Blume–Emery–Griffiths model on the fcc lattice of corners and face centres, with J₁, J₁′, J₂, K₁ and D

The infinite fcc lattice of corners and face centres consists of the integer points (x, y, z) with no odd coordinate (type A) or two (type B), with metric R² = x² + y² + z². Each site has a spin S = 0 or ±1, and H = Σ J SᵢSⱼ + Σ K Sᵢ²Sⱼ² + Σ D Sᵢ², counting each pair once, with couplings labelled by symmetry class.

class | R² | example | pairs per site
1 | 2 | (0,0,0) to (1,1,0), A–B | 3
1′ | 2 | (1,1,0) to (1,0,1), B–B | 3
2 | 4 | (−1,1,0) to (1,1,0), B–B, ends share 2 class-1 neighbours | 3/2

Bound the ground-state energy per site, E₀, for (J₁, J₁′, J₂, K₁, D) = (6, 3, 2, 1, −1), (3, 1, 1, −1, 6) and (4, 2, 2, 1, 5).

With spatial averages Q = ⟨S²⟩, C = ⟨SᵢSⱼ⟩ and X = ⟨Sᵢ²Sⱼ²⟩, the energy per site is E = 3J₁C₁ + 3J₁′C₁′ + (3/2)J₂C₂ + 3K₁X₁ + (1/4)DQ_A + (3/4)DQ_B. An inequality that holds in every state of a small cluster can be averaged over all the cluster's symmetry images. That makes it a linear constraint on these moments in any configuration, periodic or not. Below, a, b, c, … are the values on a cluster's sites, in order, and brackets give the classes of their pairs. Each step adds a constraint that the last optimum violates, and minimizes E again. The steps were picked from a wider search, with the final certificate known.

For (6, 3, 2, 1, −1), E = −(1/4)Q_A − (3/4)Q_B + 18C₁ + 9C₁′ + 3C₂ + 3X₁. Term by term, E ≥ −31 at the moments (Q_A, Q_B, C₁, C₁′, C₂, X₁) = (1, 1, −1, −1, −1, 0).
On the pair a (0,0,0), b (1,1,0) [types AB; in class 1], ab + a²b² ≥ 0 in all 3² states, so L₁ = C₁ + X₁ ≥ 0. It was −1 at the last optimum; now linear programming gives E ≥ −28 at (1, 1, −1, −1, −1, 1).
On the equilateral triangle a (0,0,0), b (1,1,0), c (1,0,1) [types ABB; ab, ac in class 1; bc in 1′], 2a² + b² + c² + 2ab + 2ac + 2bc − a²b² − a²c² ≥ 0 in all 3³ states, so L₂ = Q_A + Q_B + 2C₁ + C₁′ − X₁ ≥ 0. It was −2; now E ≥ −18 at (1, 1, −1/3, −1, −1, 1/3).
On the sites of L₁, −a² − b² + a²b² ≥ −1 in all 3² states, so L₃ = 1 − Q_A − Q_B + X₁ ≥ 0. It was −2/3; now E ≥ −51/4 at (0, 1, 0, −1, −1, 0).
On (1,−1,0), (1,1,0), (1,0,1) [types BBB; ac, bc in 1′; ab in 2], ab + ac + bc ≥ −1 in all 3³ states, so L₄ = 1 + 2C₁′ + C₂ ≥ 0. It was −2; now E ≥ −91/8 at (1/2, 1, −1/2, 0, −1, 1/2).
On (0,0,0), (−1,1,0), (1,1,0) [types ABB; ab, ac in 1; bc in 2], 2a² + b² + c² + 2ab + 2ac + 2bc − a²b² − a²c² ≥ 0 in all 3³ states, so L₅ = Q_A + Q_B + 2C₁ + C₂ − X₁ ≥ 0. It was −1; now E ≥ −59/6 at (1/3, 1, −1/3, −1/3, −1/3, 1/3).
On the regular tetrahedron a (0,0,0), b (1,1,0), c (1,0,1), d (0,1,1) [types ABBB; ab, ac, ad in 1; bc, bd, cd in 1′], 3ab + 3ac + 3ad + 2bc + 2bd + 2cd + a²b² + a²c² + a²d² ≥ −2 in all 3⁴ states, so L₆ = 2 + 9C₁ + 6C₁′ + 3X₁ ≥ 0. It was −2; now E ≥ −8 at (1, 1, −1/3, −1/3, −1/3, 1).
On a (1,0,−1), b (1,−1,0), c (0,0,0), d (1,1,0), e (1,0,1) [types BBABB], add these lines, whose means follow the arrows:
  2c² → 2Q_A
  a² + b² + d² + e² → 4Q_B
  3(ac + bc + cd + ce) → 12C₁
  2(ab + ad + be + de) → 8C₁′
  2(ae + bd) → 4C₂
Over 3⁵ states the least sum is 0, so L₇ = Q_A + 2Q_B + 6C₁ + 4C₁′ + 2C₂ ≥ 0. It was −1; now E ≥ −147/20 at (4/5, 1, −8/15, 1/15, 1/15, 4/5).
On the sites of L₇, add:
  6c² → 6Q_A
  a² + b² + d² + e² → 4Q_B
  5(ac + bc + cd + ce) → 20C₁
  2(ab + ad + be + de) → 8C₁′
  2(ae + bd) → 4C₂
Over 3⁵ states the least sum is 0, so L₈ = 3Q_A + 2Q_B + 10C₁ + 4C₁′ + 2C₂ ≥ 0. It was −8/15; now E ≥ −7 at (1, 1, −1/2, 0, 0, 1).
The certificate is E + 7 = (13/4)L₂ + (51/8)L₃ + (1/8)L₅ + (25/32)L₇ + (21/32)L₈ + (5/8)(1 − Q_B), in which no term is negative. From above, a search of periodic cells suggests S = +1 at (0,0,0), (2,0,0), (0,2,0), (2,2,0), (3,3,0), (0,1,1), (2,1,1), (0,0,2), (2,0,2), (0,2,2), (2,2,2), (3,3,2), (1,0,3), (1,2,3); otherwise S = −1, with periods (4,0,0), (0,4,0), (0,0,4) (32-site cell). Per cell SᵢSⱼ sums to −48 over 96, 0 over 96 and 0 over 48 pairs, which matches the optimum, so E₀ = −7.
Relative to the ordering energy (a uniformly random configuration’s energy minus this one’s), 2/3 + 7 = 23/3, the gap went 313%, 274%, 143%, 75%, 57%, 37%, 13%, 4.6%, 0, and dropping one constraint reopens it to 3.3% (L₂), 13% (L₃), 7.2% (L₇) or 4.6% (L₈). Dropping just L₅ costs nothing. For general couplings the multipliers are (6J₁ − 6J₂ − 12K₁ − D)/4 on L₂, (18J₁ − 12J₁′ − 6J₂ − 12K₁ − 3D)/8 on L₃, (6J₁ − 12J₁′ + 6J₂ − 12K₁ − D)/8 on L₅, (36J₁′ + 18J₂ − 18J₁ − 12K₁ − D)/32 on L₇, (6J₁ − 12J₁′ − 6J₂ + 36K₁ + 3D)/32 on L₈ and (12J₁′ + 6J₂ − 6J₁ − 12K₁ − 5D)/8 on (1 − Q_B). Varying J₂ alone, the proof holds for 11/6 ≤ J₂ ≤ 25/6. Above 25/6 the structure is beaten by S = 0 at (0,0,0), (0,0,2); S = −1 at (1,1,0), (0,1,1), (1,0,3); otherwise S = +1, with periods (2,2,0), (2,0,2), (0,2,2) (8-site cell), with moments (0, 1, 0, 0, −1, 0).

For (3, 1, 1, −1, 6), E = (3/2)Q_A + (9/2)Q_B + 9C₁ + 3C₁′ + (3/2)C₂ − 3X₁. With L₁ to L₈, E ≥ −19/8 at (1, 0, −5/12, 1/4, 1/4, 5/12).
On the sites of L₁, b² − a²b² ≥ 0 in all 3² states, so L₉ = Q_B − X₁ ≥ 0. It was −5/12; now E ≥ −15/8 at (1, 3/4, −3/4, 1/2, 1/2, 3/4).
The certificate is E + 15/8 = (3/4)L₁ + (3/2)L₂ + (3/4)L₅ + (3/8)L₈ + (3/2)L₉ + (15/8)(1 − Q_A). Take S = 0 at (3,3,0), (0,1,1), (2,1,1), (3,3,2), (1,0,3), (1,2,3); S = +1 at (0,0,0), (2,0,0), (0,2,0), (2,2,0), (0,0,2), (2,0,2), (0,2,2), (2,2,2); otherwise S = −1, with periods (4,0,0), (0,4,0), (0,0,4) (32-site cell). Per cell SᵢSⱼ sums to −72 over 96, 48 over 96 and 24 over 48 pairs, which matches the optimum, so E₀ = −15/8.
Relative to the ordering energy, 8/3 + 15/8 = 109/24, the gap went 11%, 0, and dropping one constraint reopens it to 8.3% (L₁), 8.3% (L₂), 8.3% (L₅), 2.8% (L₈) or 11% (L₉). As C₁ = −3/4 + (1/2)L₁ + L₂ + (1/2)L₅ − (1/4)L₈ − L₉ + (3/4)(1 − Q_A), any configuration within ε of E₀ has −3/4 − (2/3)ε ≤ C₁ ≤ −3/4 + (2/3)ε.

For (4, 2, 2, 1, 5), E = (5/4)Q_A + (15/4)Q_B + 12C₁ + 6C₁′ + 3C₂ + 3X₁. With L₁ to L₉, E ≥ −1/4 at (1, 0, 0, −1/3, 1/6, 0).
On the sites of L₂, b² + c² + ab + ac + 2bc ≥ 0 in all 3³ states, so L₁₀ = Q_B + C₁ + C₁′ ≥ 0. It was −1/3, but (1, 0, 0, 0, −1/2, 0) still reaches −1/4.
On the sites of L₅, b² + c² + ab + ac + 2bc ≥ 0 in all 3³ states, so L₁₁ = Q_B + C₁ + C₂ ≥ 0. It was −1/2; now E ≥ −1/16 at (1, 1/4, −1/4, 0, 0, 1/4).
The certificate is E + 1/16 = 3L₁ + (21/16)L₇ + (3/4)L₁₀ + (3/8)L₁₁ + (1/16)(1 − Q_A). Take S = −1 at (3,3,0), (0,1,1), (2,1,1), (3,3,2), (1,0,3), (1,2,3); S = +1 at (0,0,0), (2,0,0), (0,2,0), (2,2,0), (0,0,2), (2,0,2), (0,2,2), (2,2,2); otherwise S = 0, with periods (4,0,0), (0,4,0), (0,0,4) (32-site cell). Per cell SᵢSⱼ sums to −24 over 96, 0 over 96 and 0 over 48 pairs, which matches the optimum, so E₀ = −1/16.
Relative to the ordering energy, 14/3 + 1/16 = 227/48, the gap went 4.0%, 4.0%, 0, and dropping one constraint reopens it to 21% (L₁), 24% (L₇), 4.0% (L₁₀) or 4.0% (L₁₁). For general couplings the multipliers are (6J₁ − 6J₁′ − 3J₂)/2 on L₁, (12J₁ − 12K₁ − 3D)/16 on L₇, (6J₁ − 6J₁′ − 3J₂ − 6K₁)/2 on L₉, (12J₁′ + 12K₁ + 3D − 12J₁)/4 on L₁₀, (12J₂ + 12K₁ + 3D − 12J₁)/8 on L₁₁ and (12J₁ − 12K₁ − 7D)/16 on (1 − Q_A). Varying J₂ alone, the proof holds for 7/4 ≤ J₂ ≤ 2.

The searches whose results were kept took 0.5 s.